Casimir bounds for Cr₁₁ as an 11-site fragment of the kagome lattice

All 11 sites are Cr³⁺ (s = 3/2). H = Σ J Sᵢ·Sⱼ over 15 bonds (model values, cm⁻¹):
J = 12 on 1–3, 1–4, 2–5, 2–6, 3–4, 4–5, 4–7, 5–6, 5–7, 7–9, 7–10, 8–9, 8–11, 9–10, 9–11
Bound E₀, the lowest of its 4,194,304 energies, by splitting H into solvable pieces.

Bounds are rounded outwards (lower ones down, upper ones up). Gaps, the slack and its shares come from the printed numbers.

If H is a sum of pieces, E₀ is at least the sum of their lowest eigenvalues. S(A) sums the spins on the sites A, so S(A)² = Σ s(s+1) + 2Σ Sᵢ·Sⱼ. Two such spins of sizes a and b, coupled to c (written a ⊗ b → c), have S(A)·S(B) = [c(c+1) − a(a+1) − b(b+1)]/2. Images are under the 16 symmetries generated by (2 6), (1 2)(3 6)(4 5) and (8 11).

Minimizing each bond, E₀ ≥ −15×12×(3/2)×(3/2 + 1) = −675. That would need S₄·S(1,3,5,7) = −4×3.75 = −15, below its minimum −10.5.

A star is a site with some of its neighbours. A linear program shares the couplings among stars:
  6 S₄·S(1,3,5,7) ≥ −6×(3/2)×(6 + 1) = −63; likewise S₅·S(2,4,6,7)
  6 S₇·S(4,5,9,10) ≥ −6×(3/2)×(6 + 1) = −63
  6 S₉·S(7,8,10,11) ≥ −6×(3/2)×(6 + 1) = −63
  6 S₁·S(3,4) ≥ −6×(3/2)×(3 + 1) = −36; likewise S₂·S(5,6), S₃·S(1,4) and S₆·S(2,5)
  6 S₈·S(9,11) ≥ −6×(3/2)×(3 + 1) = −36; likewise S₁₁·S(8,9)
  6 S₁₀·S(7,9) ≥ −6×(3/2)×(3 + 1) = −36
Pairs in several pieces get their full J: 2×6 = 12 on 1–3, 1–4, 4–5, 4–7, 7–9, 7–10, 8–9, 8–11, 9–10 (and pairs equivalent by symmetry). So E₀ ≥ −2×63 − 63 − 63 − 4×36 − 2×36 − 36 = −504. No weights do better: ⟨Sᵢ·Sⱼ⟩ = −3 on 1–3, 1–4, 2–5, 2–6, 3–4, 5–6, 8–9, 8–11, 9–11; −2.25 on 4–5, 4–7, 5–7, 7–9, 9–10; −3.75 on 7–10 obeys all such inequalities at this energy. But it makes S(1,3,4)² = 11.25 + 2×(−3×3) = −6.75, below its minimum 0.75.

Adding triangles:
  6 S(1,3,4)² ≥ 6×(1/2)×(3/2) = 4.5; likewise S(2,5,6)²
  6 S(4,5,7)² ≥ 6×(1/2)×(3/2) = 4.5
  6 S(7,9,10)² ≥ 6×(1/2)×(3/2) = 4.5
  6 S(8,9,11)² ≥ 6×(1/2)×(3/2) = 4.5
Subtract the squares' s(s+1) terms, 90×3.75 = 337.5. So E₀ ≥ 2×4.5 + 4.5 + 4.5 + 4.5 − 337.5 = −315.

Any state's mean energy bounds E₀ from above. A collinear state with 2, 3, 7, 8 down frustrates 1–4, 4–5, 5–6, 9–10, 9–11 and gives −10×27 + 5×27 = −135. In a coupled state Sᵢ acts as gᵢS(A) (projection theorem), with g = 1 at first. Joining A to B adds the energy K times the product S(A)·S(B), where K = Σ J gᵢgⱼ over the bonds between them:
  S₁ with S₃, 3/2 ⊗ 3/2 → 1: product (2 − 3.75 − 3.75)/2 = −2.75, K = 12, energy −33; g scales by 1/2 and 1/2.
  S₈ with S₁₁, 3/2 ⊗ 3/2 → 1: product (2 − 3.75 − 3.75)/2 = −2.75, K = 12, energy −33; g scales by 1/2 and 1/2.
  S(1,3) with S₅, 1 ⊗ 3/2 → 5/2: product (8.75 − 2 − 3.75)/2 = 1.5, K = 0, energy 0; g scales by (2 + 1.5)/8.75 = 2/5 and 3/5.
  S₇ with S₁₀, 3/2 ⊗ 3/2 → 1: product (2 − 3.75 − 3.75)/2 = −2.75, K = 12, energy −33; g scales by 1/2 and 1/2.
  S(1,3,5) with S₄, 5/2 ⊗ 3/2 → 1: product (2 − 8.75 − 3.75)/2 = −5.25, K = 2×12×(1/5) + 12×(3/5) = 12, energy −63; g scales by (8.75 − 5.25)/2 = 7/4 and −3/4.
  S(7,10) with S(8,11), 1 ⊗ 1 → 2: product (6 − 2 − 2)/2 = 1, K = 0, energy 0; g scales by 1/2 and 1/2.
  S₂ with S₆, 3/2 ⊗ 3/2 → 1: product (2 − 3.75 − 3.75)/2 = −2.75, K = 12, energy −33; g scales by 1/2 and 1/2.
  S(1,3,4,5) with S(2,6), 1 ⊗ 1 → 0: product (0 − 2 − 2)/2 = −2, K = 2×12×(1/2)×(21/20) = 12.6, energy −25.2.
  S(7,8,10,11) with S₉, 2 ⊗ 3/2 → 1/2: product (0.75 − 6 − 3.75)/2 = −4.5, K = 4×12×(1/4) = 12, energy −54.
So E₀ ≤ −4×33 − 63 − 25.2 − 54 = −274.2, with S = 1/2 carried by S(7…11).

method | certified E₀ | relative gap to −286.58
15 bonds | ≥ −675.00 | 136%
+ 51 stars | ≥ −504.00 | 76%
+ 5 triangles | ≥ −315.00 | 9.9%
+ mixtures of S(A)², S(B)², S(A)·S(B) on pairs, ≤ 6 connected sites, stars or bicliques (0.2 s) | ≥ −315.00 | 9.9%
SDP, ⟨O†O⟩ ≥ 0 for O linear in the spins (20 moments, <0.1 s) | ≥ −337.51 | 18%
SDP, O quadratic (344 moments, 0.3 s) | ≥ −296.35 | 3.4%
collinear | ≤ −135.00 | 53%
coupled | ≤ −274.20 | 4.3%
matrix-product state (34 multiplets kept, S = 1/2, 2 s) | ≤ −286.58 | 0

Uncertified ⟨Sᵢ·Sⱼ⟩, averaged over images, in the matrix-product state (coupled state in brackets): −2.75 (−2.75) on 1–3, −1.12 (−1.05) on 1–4, −2.09 (−3.15) on 4–5, −1.02 (0.00) on 4–7, −0.86 (−1.13) on 7–9, −2.46 (−2.75) on 7–10, −1.14 (−1.13) on 8–9, −2.75 (−2.75) on 8–11, −1.41 (−1.13) on 9–10. The last split's slack, −286.58 + 315 = 28.42, divides among its pieces by how far their means in that state (from unrounded correlations) exceed their minima:
piece | mean | minimum | share with images
6 S(4,5,7)² | 18 | 4.5 | 48%
6 S(7,9,10)² | 10.7 | 4.5 | 22%
6 S(1,3,4)² | 7.55 | 4.5 | 21%
6 S(8,9,11)² | 7.1 | 4.5 | 9%